Counting the bound states of an algebraic well

In the continuum in three dimensions, H = −∇² + V(r) (ħ = 1, mass ½), with V(r) = −50/(1 + r⁴). For E = 0, −13 and −30, limit the number N(ℓ) of levels below E with angular momentum ℓ, and the total Σ(2ℓ + 1)N(ℓ).

Limits and their constants are rounded outwards to the digits shown (lower ones down, upper ones up), before being turned into whole counts; bounds on q may have an extra margin. The tables' limits and the percentages come from the printed numbers.

In t = ln r, N(ℓ) counts the levels of −d²/dt² − q below −λ², where λ = ℓ + ½ and q = r²(E − V). At E = 0, q = 50r²/(1 + r⁴), which peaks at r ≈ 1.0. As q ≤ 25.01 ≤ 5.5², only ℓ ≤ 4 can count (Hardy). Each nodal interval needs its own share of ∫q₊^p dt, where q₊ = max(q, 0) (Bargmann for p = 1, otherwise Glaser–Martin–Grosse–Thirring):
∫q₊ dt = 25π/2 ≈ 39.270, times 1/2, gives N ≤ 19.64/λ
∫q₊² dt = 625, times 3/16, gives N ≤ 117.2/λ³
∫q₊⁴ dt = 781250/3 ≈ 260420, times 945/8192, gives N ≤ 30050/λ⁷
∫√q₊ dt ≈ 13.110, times 2/π, gives N ≤ 8.35, as V is monotonic (Calogero–Cohn)
Solvable wells in t, with y ∝ r^b, give both limits. Pöschl and Teller's c + Ay/(1 + y)² has ⌈(√(A + b²/4) − 2√(λ² − c))/b − ½⌉ levels. A negative count means none. Interval arithmetic proves:
(a) Aimed at ℓ = 0, y = r^(5/2) allows q ≥ 92y/(1 + y)², so N ≥ ⌈3.369 − 4λ/5⌉.
(b) Aimed at ℓ = 3, y = r³ allows q ≤ 3.1 + 88y/(1 + y)², so N ≤ ⌈8/3 − 2√(λ² − 3.1)/3⌉ for λ² > 3.1.
(c) Aimed at ℓ = 0, y = r^(5/2) allows q ≤ 0.2 + 108y/(1 + y)², so N ≤ ⌈3.687 − 4√(λ² − 0.2)/5⌉.
The table has the three integral limits that depend on λ, which are to be rounded down, and the lettered ones, which are to be rounded up. Then come the range that all the limits prove, Calogero and Cohn's included, and the true N from a validated node count.
ℓ | p=1 | p=2 | p=4 | (a) | (b) | (c) | proved | N
0 | 39.3 | 938 | 3850000 | 2.96 | none | 3.51 | 3–4 | 4
1 | 13.1 | 34.8 | 1760 | 2.16 | none | 2.55 | 3 | 3
2 | 7.86 | 7.51 | 49.3 | 1.36 | 1.49 | 1.72 | 2 | 2
3 | 5.62 | 2.74 | 4.68 | 0.56 | 0.66 | 0.91 | 1 | 1
4 | 4.37 | 1.29 | 0.81 | −0.24 | −0.09 | 0.11 | 0 | 0
The total, 30, is bracketed by 3 + 9 + 10 + 7 = 29 and 4 + 9 + 10 + 7 = 30. For ℓ ≤ 4, Bargmann alone allows 184, and all the integrals 81. Numerically, as λ rises from ½, N drops at λ ≈ 0.7117, 1.8196, 3.0335 and 4.3599. These have Σλ ≈ 9.9247 and Σλ³ ≈ 117.176, which are 51% and 99.98% of their Lieb–Thirring limits, 19.64 and 117.2.

At E = −13, q = 50r²/(1 + r⁴) − 13r², which peaks at r ≈ 0.82 and vanishes at 1.30. As q ≤ 14.42 ≤ 4.5², only ℓ ≤ 3 can count. The integrals are about 14.927, 144.95, 20812 and 6.1087, so N ≤ 7.464/λ, 27.18/λ³, 2401/λ⁷ and 3.89.
Morse's c + A(2y − y²) has ⌈(√A − √(λ² − c))/|b| − ½⌉ levels.
(a) Aimed at ℓ = 2, y = (r/0.82)^(5/4) allows q ≥ −12.07 + 26(2y − y²), so N ≥ ⌈3.579 − 4√(λ² + 12.07)/5⌉.
(b) Aimed at ℓ = 0, y = (r/0.85)² allows q ≥ −0.04 + 14(2y − y²), so N ≥ ⌈1.370 − √(λ² + 0.04)/2⌉.
(c) Aimed at ℓ = 2, y = (r/0.76)⁴ allows q ≤ 2.42 + 52y/(1 + y)², so N ≤ ⌈1.371 − √(λ² − 2.42)/2⌉ for λ² > 2.42.
(d) Aimed at ℓ = 0, y = (r/0.68)³ allows q ≤ 0.17 + 68y/(1 + y)², so N ≤ ⌈2.294 − 2√(λ² − 0.17)/3⌉.
ℓ | p=1 | p=2 | p=4 | (a) | (b) | (c) | (d) | proved | N
0 | 14.93 | 218 | 308000 | 0.77 | 1.10 | none | 2.11 | 2–3 | 2
1 | 4.98 | 8.06 | 141 | 0.55 | 0.61 | none | 1.34 | 1–2 | 1
2 | 2.99 | 1.74 | 3.94 | 0.15 | 0.11 | 0.40 | 0.66 | 1 | 1
3 | 2.14 | 0.64 | 0.38 | −0.37 | −0.39 | −0.19 | −0.02 | 0 | 0
The total, 10, is bracketed by 2 + 3 + 5 = 10 and 3 + 6 + 5 = 14.

At E = −30, q = 50r²/(1 + r⁴) − 30r², which peaks at r ≈ 0.65 and vanishes at 0.904. As q ≤ 5.26 ≤ 2.5², only ℓ ≤ 1 can count. The integrals are about 4.8705, 16.881, 317.74 and 3.3928, so N ≤ 2.436/λ, 3.166/λ³, 36.66/λ⁷ and 2.16.
(a) Aimed at ℓ = 0, y = (r/0.62)² allows q ≥ −0.08 + 4.4(2y − y²), so N ≥ ⌈0.548 − √(λ² + 0.08)/2⌉.
(b) Aimed at ℓ = 1, y = (r/0.61)⁴ allows q ≤ 0.81 + 18.4y/(1 + y)², so N ≤ ⌈0.684 − √(λ² − 0.81)/2⌉ for λ² > 0.81.
(c) Aimed at ℓ = 0, y = (r/0.58)³ allows q ≤ 0.11 + 21.6y/(1 + y)², so N ≤ ⌈1.128 − 2√(λ² − 0.11)/3⌉.
ℓ | p=1 | p=2 | p=4 | (a) | (b) | (c) | proved | N
0 | 4.88 | 25.4 | 4700 | 0.26 | none | 0.88 | 1 | 1
1 | 1.63 | 0.94 | 2.15 | −0.22 | 0.09 | 0.16 | 0 | 0
The total is exactly 1.